Weighted Anderson clusters for a spin-(½, ½, 3/2, 3/2) Heisenberg branched chain with four sites and one pendant spin per cell

Each cell n ∈ ℤ has spins aₙ, bₙ, cₙ and dₙ of lengths ½, ½, 3/2 and 3/2 (ħ = 1), and

H = Σₙ [0.75 aₙ·bₙ + aₙ·aₙ₊₁ + bₙ·cₙ + cₙ·dₙ].

Bound the ground-state energy per cell, e, by sharing each coupling among its copies in a finite cluster, equally and then optimally.

Gaps and percentage ranges come from the printed, rounded bounds, and the ranges are rounded outwards (lower ends down, upper ends up).

If the translates of K add up to H, then e is at least K's lowest level. All bounds are verified and rounded outwards. On the consecutive sites a₁, b₁, c₁, d₁, a₂ (written a₁…a₂), equal shares give

K = (3/4) a₁·b₁ + a₁·a₂ + b₁·c₁ + c₁·d₁.

The sectors of K begin at −5.315 for total spin ½ (6 multiplets), −4.238 for 3/2 (8), −2.671 for 5/2 (7), −0.118 for 7/2 (4) and 3.4375 for 9/2 (1). So e ≥ −5.315.

On a₁…c₂, equal shares give

K = (3/8) (a₁·b₁ + a₂·b₂) + a₁·a₂ + (1/2) (b₁·c₁ + b₂·c₂) + c₁·d₁.

The lowest sectors of K begin at −5.385 for total spin ½ (29 multiplets), −5.4114 for 3/2 (46), −4.499 for 5/2 (45) and −3.262 for 7/2 (32). So e ≥ −5.412.

The lowest multiplet has ⟨a₁·b₁⟩ = −0.161 and ⟨a₂·b₂⟩ = −0.122; ⟨b₁·c₁⟩ = −0.83 and ⟨b₂·c₂⟩ = −1.23. To first order, moving part of a positive coupling to a copy with a higher mean raises the level, though the joint optimum need not follow this for every copy. Optimizing and rounding gives

K = 0.55 a₁·b₁ + 0.2 a₂·b₂ + a₁·a₂ + 0.95 b₁·c₁ + 0.05 b₂·c₂ + c₁·d₁.

The lowest sectors of K begin at −5.289 for total spin ½, −5.308 for 3/2, −5.189 for 5/2 and −4.078 for 7/2. So e ≥ −5.308.

Matrix-product states of bond dimension χ give e ≤ −4.510 (χ = 2), −4.927 (χ = 4), −5.052 (χ = 8), −5.063 (χ = 16), −5.064 (χ = 32) and −5.065 (χ = 48). For 9 of the 13 clusters tried, picked by their results, the table has the lower bound with equal shares, that level's total spin, and the bound with optimized shares. A gap is the distance to −5.065 as a fraction of |e| ≈ 5.065.

cluster | spins | states | equal shares | total spin | gap | optimized | gap | time
a₁…a₂ | 5 | 128 | −5.315 | ½ | 4.9% | −5.315 | 4.9% | 0.02 s
d₁…a₃ | 6 | 512 | −5.315 | degenerate | 4.9% | −5.315 | 4.9% | 0.01 s
a₁…c₂ | 7 | 1024 | −5.412 | 3/2 | 6.9% | −5.308 | 4.8% | 0.07 s
a₁…d₂ | 8 | 4096 | −5.307 | 0 | 4.8% | −5.307 | 4.8% | 0.04 s
b₁…a₃ | 8 | 4096 | −5.333 | degenerate | 5.3% | −5.315 | 4.9% | 0.1 s
c₁…b₃ | 8 | 4096 | −5.538 | 0 | 9.3% | −5.315 | 4.9% | 0.1 s
d₁…c₃ | 8 | 4096 | −5.412 | degenerate | 6.9% | −5.308 | 4.8% | 0.2 s
a₁…a₃ | 9 | 8192 | −5.162 | ½ | 1.9% | −5.119 | 1.1% | 0.3 s
a₁…b₃ | 10 | 16384 | −5.197 | 0 | 2.6% | −5.119 | 1.1% | 0.9 s

So −5.119 ≤ e ≤ −5.065. The lower bound comes from the row a₁…a₃, whose shares are listed below. On a₁…c₂ optimizing gains 0.104. With the rest kept equal, reweighting aₙ·bₙ alone recovers 1% of the unrounded gain; bₙ·cₙ alone, 94% (separate gains need not add up).

On a₁…a₃, the rounded shares below, listed from left to right, prove e ≥ −5.119. At the optimum, some state of the lowest level gives all copies of a term one mean. The means are uncertified.

term | copies' means at equal shares | new shares | common mean at the optimum | trial state
aₙ·bₙ | −0.42, −0.18 | 0.02, 0.73 | −0.282 | −0.295
aₙ·aₙ₊₁ | −0.35, −0.58 | 0.5, 0.5 | −0.438 | −0.372
bₙ·cₙ | −0.97, −1.08 | 0.02, 0.98 | −1.035 | −1.026
cₙ·dₙ | −3.49, −3.40 | 0.01, 0.99 | −3.435 | −3.447

The classical energy is −3.4375, so fluctuations deepen it by 47.3 to 49.0%. Linear spin-wave theory gives −4.9889, above [−5.119, −5.065].

With coupling J on aₙ·aₙ₊₁, bₙ·cₙ and cₙ·dₙ, the cluster a₁…c₂ has these rounded best shares. The upper bounds use χ ≤ 16.

J | equal-share bound | shares of aₙ·bₙ | bₙ·cₙ | e ≥ | e ≤
0.25 | −1.591 | 0.46, 0.29 | 0.18, 0.07 | −1.586 | −1.572
0.5 | −2.796 | 0.5, 0.25 | 0.4, 0.1 | −2.762 | −2.687
1.5 | −8.075 | 0.5, 0.25 | 1.5, 0 | −7.922 | −7.503
2 | −10.748 | 0.5, 0.25 | 2, 0 | −10.534 | −9.959